Hydrogen in a hard sphere with a field gradient

In atomic units and without spin, H = ½p² − 1/r − 0.02(2z² − x² − y²) in the continuum ball r < 6, with ψ = 0 at its wall. Enclose E, the lowest level with L_z = 0 and odd parity in z. Levels are counted within that sector.

Bounds are rounded outwards (lower ones and floors down, upper ones up). Gaps come from the printed numbers.

Split off U = −0.02(2z² − x² − y²), which is at least −1.44 in the ball. The rest separates, and local energies bound its first levels:
level | orbital | at least | with U = −1.44
1 | 2p | −0.0556 | −1.4956
2 | 4f | 0.4215 | −1.0185
3 | 3p | 0.4215 | −1.0185
4 | 6h | 0.9829 | −0.4571
5 | 5f | 1.1933 | −0.2467
6 | 4p | 1.1933 | −0.2467
7 | 8k | 1.6669 | 0.2269
8 | 7h | 2.0572 | 0.6172

Try f = r(6 − r)Y(1, 0), where Y(ℓ, m) are normalized spherical harmonics with Condon–Shortley signs.
  (2z² − x² − y²)Y(1, 0) = r²[(4/5)Y(1, 0) + (6√21/35)Y(3, 0)], and ⟨r²⟩ = 15.
With ⟨½p²⟩ = 7/24 and ⟨1/r⟩ = 7/24, E ≤ 7/24 − 7/24 − 0.24 ≤ −0.2400, and the variance is 0.08385. Temple's bound E ≥ ⟨H⟩ − variance/(ρ − ⟨H⟩) needs a floor ρ under level 2 but above ⟨H⟩, and −1.0185 is too low.

To raise it, replace U by sU − 1.44(1 − s), so that every level rises with s. A floor ρ for one level then stays valid at larger s. There, each negative root of (H − ρ)v = μ(H − ρ)²v in a basis gives a floor ρ + 1/μ for one of the levels below (Lehmann). With 56 polynomials, and each s chosen beforehand from their Ritz values:
s | floor used | new floors, from level 1 | seconds, given the matrices
0.3 | 0.6172 for level 8 | −1.1243, −0.7012, −0.5937, −0.0947, 0.0787, 0.1913, 0.5900 | 0.003
0.55 | 0.5900 for level 7 | −0.8341, −0.4354, −0.2513, 0.1965, 0.3558, 0.5558 | 0.003
0.7 | 0.5558 for level 6 | −0.6703, −0.2733, −0.0521, 0.3685, 0.5243 | 0.003
0.8 | 0.5243 for level 5 | −0.5657, −0.1638, 0.0778, 0.4825 | 0.002
1 | 0.4825 for level 4 | −0.3680, 0.0586, 0.3300 | 0.002
With ρ = 0.0586 as the floor for level 2, the single function f gives E ≥ −0.24000 − 0.08385/0.2986 ≥ −0.53. Three orthogonal functions, each normalized, do better:
function | row of H | row of H² | coefficient
r(6 − r)Y(1, 0) | −0.2400, −0.2605, 0 | 0.14145, −0.03482, −0.10396 | 15
r³(6 − r)Y(3, 0) | −0.2605, 0.3132, 0.2955 | −0.03482, 0.59020, 1.35657 | 5
r³(6 − r)(r − 9/2)Y(3, 0) | 0, 0.2955, 1.4029 | −0.10396, 1.35657, 5.23688 | −1
That mixture has ⟨H⟩ ≈ −86.7971/251 ≈ −0.3458, ⟨H²⟩ ≈ 36.14823/251 ≈ 0.14402 and variance 0.0244, so −0.407 ≤ E ≤ −0.345.

Lehmann's lower bound is Temple's for the best mixture. Here it and Ritz's upper bound use polynomials in r, x, y and z that vanish at the wall, and Δ ≈ 0.427 is the distance to level 2.
degree | functions | Lehmann from 0.0586 | Ritz | gap/Δ | seconds, given the matrices
2 | 1 | −0.53 | −0.23 | 0.70 | 0.003
3 | 2 | −0.42 | −0.24 | 0.42 | 0.003
4 | 4 | −0.387 | −0.343 | 0.10 | 0.003
5 | 6 | −0.369 | −0.352 | 0.040 | 0.003
6 | 9 | −0.3684 | −0.3645 | 0.0091 | 0.003
8 | 16 | −0.36793 | −0.36767 | 6.1e-4 | 0.003
10 | 25 | −0.367915 | −0.367899 | 3.7e-5 | 0.003
12 | 36 | −0.3679089 | −0.3679072 | 4.0e-6 | 0.004
15 | 56 | −0.3679073653 | −0.3679073617 | 8.4e-9 | 0.005
The first floor, −1.0185, is below E itself.

The best function has ⟨2z² − x² − y²⟩ ≈ 24.4 (f has 12.0), and its largest weights are 0.78839 on Y(1, 0), 0.19602 on Y(3, 0), 0.01506 on Y(5, 0), 5.2e-4 on Y(7, 0) and 9.7e-6 on Y(9, 0) (uncertified).

Scaling the applied field:
factor | steps in s | level 2's floor before | after | lower | upper
0.1 | 1 | 0.2775 | 0.3835 | −0.073453 | −0.073452
0.3 | 1 | −0.0105 | 0.3068 | −0.116272 | −0.116270
0.7 | 4 | −0.5865 | 0.1587 | −0.238202 | −0.238201
1 | 5 | −1.0185 | 0.0586 | −0.367908 | −0.367907
1.3 | 7 | −1.4505 | −0.0339 | −0.528878 | −0.528877